OH⁸⁺ at a bond length of 1, lowest π state: a lower bound from the local energy, built term by term

An electron moves around two fixed nuclei on the z axis: A, of charge 8, at z = −0.5, and B, of charge 1, at z = 0.5. Its distances are a from A and b from B. E is the lowest level with angular momentum 1 about the z axis. In atomic units, without the constant Coulomb energy between A and B,
  H = −∇²/2 + V, with V = −8/a − 1/b.
A large variational calculation gives E ≈ −8.91820 (computed), and the continuum for this symmetry starts at 0. The task is to prove a lower bound without a basis set.

The configurations are |a − b| ≤ 1 ≤ a + b. Let c = (a² + b² − 1)/(2ab), the cosine of the angle between the directions to A and B. The lowest state is unique and has no nodes beyond those that its symmetry forces, so it is χ times a function of a and b, where χ = x + iy. As ∇²χ = 0, ∇²(χf) = χΔf, where Δf = ∇²f + 2∇χ·∇f/χ. Then
  |∇a|² = 1, |∇b|² = 1, ∇a·∇b = c, Δa = 4/a, Δb = 4/b.

The local energy of φ = χ exp(−S) is
  W = Hφ/φ = V + ΔS/2 − |∇S|²/2.
For any state ψ of this form, integration by parts gives ⟨ψ|H − W|ψ⟩ = ∫|∇ψ − ψ∇φ/φ|²/2 ≥ 0, so E ≥ inf W (Barta's inequality). Here S must be finite inside the region. It may have cusps, but no kink across a surface, which would add a delta function to W. W is concave in the coefficients of S, so optimizing them is a convex problem with one constraint for each configuration, and only a few constraints are active. Adding a multiple of f to S changes W at the rate Δf/2 − ∇S·∇f. It can raise the best bound by at most its coefficient times the sum of these rates, weighted by the active constraints' Lagrange multipliers. Limits are for ε → 0⁺. Where W diverges, the constraint is that its leading coefficient is not negative, and the rates are those of that coefficient. The rates use the printed coefficients. Multipliers and optimized values are only computed. The multipliers add up to 1, apart from those where W diverges, and negligible ones are left out. “Proved” means that W ≥ the bound, with its denominators cleared, was verified rigorously for all configurations by Bernstein subdivision. Proved bounds are rounded down, and the gaps and their percentages come from the bounds and E as printed.

Start with S = αa + βb, for which
  W = 2(α − 4)/a + (2β − 1)/b − α²/2 − β²/2 − αβc.
With β = 0.5 and α = 4, E ≥ −10.13 is proved, which leaves a gap of 1.2 to the computed E.
At the optimum, the active constraints are:
  (1) a = 1, b = 2 (on the axis, on the side of A): W = −α²/2 − αβ − β²/2 + 2α + β − 17/2, multiplier 1
  (2) a = 1 + ε, b = ε (at B): εW → 2β − 1, multiplier 1.8
  (3) a = ε, b = 1 + ε (at A): εW → 2α − 8, multiplier 1.3
Constraint (1) lies on a = b − 1, where
  W = (2β − 1)/b − (α + β)²/2 + 2(α − 4)/(b − 1).

Each new term comes from a scan of simple ones, with constants sized from the variational wave function. Every candidate in turn is added, with all the coefficients roughly optimized, and one is picked by how much of the gap it closes, with a penalty for a long Δf. The other candidates shown are sampled afterwards, favouring those that gain, but leaving out any that beat it or nearly tie. Pairs of the candidates shown are tried too, though some may be skipped. A pair is kept only if it looks clearly better than those tried that include the term picked and have no tiny coefficient. The search also tries dropping a term that it added earlier, or changing any constant in it. These tries are reported only when they are adopted.

Round 1. About 30 candidates are tried for a term γf, including these:
  f = a², Δf = 10. It makes ε²W → −2γ² at a = 1/ε + 1, b = 1/ε, so γ = 0.
  f = a/(1 + b), Δf = 4/(a(1 + b)) − 4a/(b(1 + b)²) − 2c/(1 + b)² + 2a/(1 + b)³.
  f = ln(2 + a − b), Δf = 4/(a(2 + a − b)) − 4/(b(2 + a − b)) + 2(c − 1)/(2 + a − b)².
  f = (a − b)³, Δf = −12a²/b + 48a + 12b²/a − 48b − 12ac + 12bc.
  f = (a − b)²/(1 + (a − b)²), Δf = 2(1 − 8a² + 16ab − 8b² − a⁴ + 4a³b − 6a²b² + 4ab³ − b⁴)/(ab(1 + a² − 2ab + b²)³).
With all the coefficients optimized again:
  f | rates at (1), (2), (3) | weighted sum | best γ | bound
  a/(1 + b) | −0.52, −2, 1 | −2.8 | −0.69 | −9.74
  ln(2 + a − b) | 1, −0.67, 2 | 2.4 | 0.80 | −9.16
  (a − b)³ | 3, −6, 6 | 0 | no gain (meaning under about 1% of what is left to gain)
  (a − b)²/(1 + (a − b)²) | −0.5, −1, −1 | −3.6 | −0.33 | −9.21
Keep ln(2 + a − b), so that S = αa + βb + γ ln(2 + a − b).
With γ = 0.8, β = 0.78 and α = 3.4, E ≥ −9.17 is proved, which leaves a gap of 0.25.
At the optimum, the active constraints are:
  (1) a = 0.45, b = 1.136 (on the side of A): multiplier 0.88
  (2) a = 1.3, b = 0.3 (on the axis, on the side of B): multiplier 0.12
Constraint (2) lies on a = 1 + b, where
  W = (6β − 2γ − 3)/(3b) − (α + β)²/2 + 2(3α + γ − 12)/(3(1 + b)).

Round 2. About 30 candidates are tried for a term δf, including these:
  f = (a − b)³.
  f = a². It makes ε²W → −2δ² at a = 1/ε + 1, b = 1/ε, so δ = 0.
  f = ln(a + b), Δf = 4/(a(a + b)) + 4/(b(a + b)) − 2(1 + c)/(a + b)².
  f = (a − b)²/(0.3 + (a − b)²), Δf = 60(3 − 45a² + 90ab − 45b² − 10a⁴ + 40a³b − 60a²b² + 40ab³ − 10b⁴)/(ab(3 + 10a² − 20ab + 10b²)³).
  f = (a − b)²/(1 + (a − b)²).
  f = ab/(2 + ab), Δf = −2(2 − 10a² − ab − 10b² − a³b − ab³)/(ab(2 + ab)³).
With all the coefficients optimized again:
  f | rates at (1), (2) | weighted sum | best δ | bound
  (a − b)³ | −1.1, −15 | −2.8 | −0.078 | −8.966
  ln(a + b) | −0.58, −0.88 | −0.62 | −0.040 | −9.137
  (a − b)²/(0.3 + (a − b)²) | −1.2, −1.8 | −1.3 | −0.083 | −9.058
  (a − b)²/(1 + (a − b)²) | −0.58, −2.6 | −0.82 | −0.20 | −9.002
  ab/(2 + ab) | −0.020, 0.83 | 0.082 | 0.29 | −9.143
Keep (a − b)³, so that S = αa + βb + γ ln(2 + a − b) + δ(a − b)³.
With δ = −0.08, γ = 0.76, β = 0.58 and α = 3.535, E ≥ −8.967 is proved, which leaves a gap of 0.049.
At the optimum, the active constraints are:
  (1) a = 0.43, b = 1.17 (on the side of A): multiplier 0.72
  (2) a = 0.82, b = 0.78 (on the side of B): multiplier 0.28

Round 3. About 25 candidates are tried for a term ηf, including these:
  f = a/(a + b), Δf = 4/(a(a + b)) − 2(3 + c)/(a + b)² − 4a/(b(a + b)²) + 4a(1 + c)/(a + b)³.
  f = ln(a + b).
  f = 1/(a + b), Δf = −4/(a(a + b)²) − 4/(b(a + b)²) + 4(1 + c)/(a + b)³.
  f = a². It makes ε²W → −2η² at a = 1/ε + 1, b = 1/ε, so η = 0.
With all the coefficients optimized again:
  f | rates at (1), (2) | weighted sum | best η | bound
  a/(a + b) | 0.089, −0.93 | −0.20 | −0.055 | −8.958
  ln(a + b) | −0.62, −0.49 | −0.58 | −0.049 | −8.938
  1/(a + b) | 0.76, 0.60 | 0.72 | 0.030 | −8.945
Keep ln(a + b), so that S = αa + βb + γ ln(2 + a − b) + δ(a − b)³ + η ln(a + b).
With η = −0.05, δ = −0.08, γ = 0.76, β = 0.6154 and α = 3.5671, E ≥ −8.94 is proved, which leaves a gap of 0.022.
At the optimum, the active constraints are:
  (1) a = 0.51, b = 1.25 (on the side of A): multiplier 0.59
  (2) a = 0.89, b = 0.85 (on the side of B): multiplier 0.35
  (3) a = 0.13, b = 0.87 (between A and B, on the side of A): multiplier 0.06
Constraint (3) lies on a = 0.5 + 0.5ℓ, b = 0.5 − 0.5ℓ for some ℓ, where
  W = 12δℓ + 4(α + η − 4)/(1 + ℓ) + 12δℓ²/(1 + ℓ) + 4γ/((1 + ℓ)(2 + ℓ)) + 2(2β + 2η − 1)/(1 − ℓ) − 12δℓ²/(1 − ℓ) − 4γ/((1 − ℓ)(2 + ℓ)) − 2γ/(2 + ℓ)² − (α − β + 6δℓ² + 2γ/(2 + ℓ))²/2.

Round 4. About 25 candidates are tried for a term ζf, including these:
  f = a/(0.3 + b), Δf = 4/(a(0.3 + b)) − 4a/(b(0.3 + b)²) − 2c/(0.3 + b)² + 2a/(0.3 + b)³.
  f = a². It makes ε²W → −2ζ² at a = 1/ε + 1, b = 1/ε, so ζ = 0.
  f = (a − b)⁵, Δf = 20(a − b)⁴/a − 20(a − b)⁴/b + 40(1 − c)(a − b)³.
  f = ab/(1 + ab), Δf = −(1 − 5a² − ab − 5b² − a³b − ab³)/(ab(1 + ab)³).
  f = ab/(a + b), Δf = −2(ab − 2a⁴ − 2a³b − 2ab³ − 2b⁴)/(ab(a + b)³).
  f = a/(1 + b).
With all the coefficients optimized again:
  f | rates at (1), (2), (3) | weighted sum | best ζ | bound
  a/(0.3 + b) | −0.00282, −1.73, 10.0 | −0.0072 | no gain
  (a − b)⁵ | −1.5, 0.00081, −8.3 | −1.4 | −0.011 | −8.9252
  ab/(1 + ab) | −0.65, −0.51, 7.5 | −0.11 | −0.028 | −8.9367
  ab/(a + b) | −0.36, −0.39, 7.8 | 0.12 | no gain
  a/(1 + b) | −0.044, −1.1, 6.2 | −0.039 | −0.045 | −8.9379
Keep (a − b)⁵, so that S = αa + βb + γ ln(2 + a − b) + δ(a − b)³ + η ln(a + b) + ζ(a − b)⁵.
With ζ = −0.011, η = −0.05, δ = −0.055, γ = 0.6602, β = 0.56271 and α = 3.6149, E ≥ −8.9255 is proved, which leaves a gap of 0.0073.

In all, S = 3.6149a + 0.56271b + 0.6602 ln(2 + a − b) − 0.055(a − b)³ − 0.05 ln(a + b) − 0.011(a − b)⁵
gives E ≥ −8.9255. The gap is 0.60% of the first one, and 0.082% of the binding energy. Optimized, all the terms give −8.9252, and leaving out one that was added earlier would give:
  without ln(2 + a − b): −10.12
  without (a − b)³: −8.976
  without ln(a + b): −8.953